The saturation field of the spin-½ Heisenberg ladder with columnar dimerization

Each cell n ∈ ℤ has spins aₙ, bₙ, cₙ and dₙ of length ½ (ħ = 1), and

H = H₀ − h Sᶻ_total, with H₀ = Σₙ [−aₙ·cₙ − bₙ·dₙ + cₙ·aₙ₊₁ + dₙ·bₙ₊₁ + 0.25 (aₙ·bₙ + cₙ·dₙ)].

Bracket h_sat, the least h at which the polarized state is a ground state.

Upper bounds are rounded up.

The polarized state has ⟨H₀⟩ = −2 × 1/4 + 2 × 1/4 + 2 × 0.25 × 1/4 = 0.125 per cell. A magnon (one spin lowered by a step) of momentum k costs an eigenvalue of h + T, where the Hermitian matrix T has

T_aa = −0.125, T_bb = −0.125, T_cc = −0.125, T_dd = −0.125, T_ab = 0.125, T_ac = −0.5 + 0.5 e^(−ik), T_ad = 0, T_bc = 0, T_bd = −0.5 + 0.5 e^(−ik), T_cd = 0.125.

With u = cos k, det(h + T) = (h² + 0.5u − 0.5)(h² − 0.5h + 0.5u − 0.4375). This is h²(h − 0.25)² at k = 0 and (h − 1)(h + 1)(h − 1.25)(h + 0.75) at k = π. Over all k, the largest root in h occurs at k = π. Below it a magnon lowers the energy, so h_sat ≥ h₁ = 1.25, where det(h + T) = 0.25(u + 1)(u + 2.125).

For each spin let ν = ½ − Sᶻ and β = S⁺. Then, summing the quadratic form over sites, H = const + β†(h + T)β + V, with

V = Σₙ [−ν(aₙ)ν(cₙ) − ν(bₙ)ν(dₙ) + ν(cₙ)ν(aₙ₊₁) + ν(dₙ)ν(bₙ₊₁) + 0.25 [ν(aₙ)ν(bₙ) + ν(cₙ)ν(dₙ)]].

At h = 1.25, with |A|² = A†A, β†(h + T)β = Σₙ [(1/2) |a⁺ₙ − c⁺ₙ|² + (1/2) |b⁺ₙ − d⁺ₙ|² + (1/2) |c⁺ₙ + a⁺ₙ₊₁|² + (1/2) |d⁺ₙ + b⁺ₙ₊₁|² + (1/8) |a⁺ₙ + b⁺ₙ|² + (1/8) |c⁺ₙ + d⁺ₙ|²]. Magnons attract through ν(aₙ)ν(cₙ) and ν(bₙ)ν(dₙ), so h₁ might not suffice.

From above, H is the sum of the translates of

K = −a₂·c₂ − b₂·d₂ + c₂·a₃ + d₁·b₂ + (1/4) (a₂·b₂ + c₂·d₂) − h[(1/2) (aᶻ₂ + aᶻ₃ + dᶻ₁ + dᶻ₂) + bᶻ₂ + cᶻ₂],

whose polarized state lies below all its states with 1, 2, 3 and 4 magnons beyond h ≈ 1.4913, 1.458, 1.036 and 0.726 respectively (no larger number needs more than the highest of these), so h_sat ≤ 1.492. Adding to K the best terms that cancel between translates gives 1.25001.

So 1.25 ≤ h_sat ≤ 1.25001, which is within 0.00001 of h₁. The upper bound comes from K with the best terms added, by a separate certificate that is not printed.

With coupling g on aₙ·bₙ + cₙ·dₙ, the cluster c₁…b₃ confirms each h₁ as h_sat to 0.00001:

g | h₁ | reached at
0.125 | 1.125 | k = π
0.375 | 1.375 | k = π
0.5 | 1.5 | k = π
0.75 | 1.75 | k = π
1 | 2 | k = π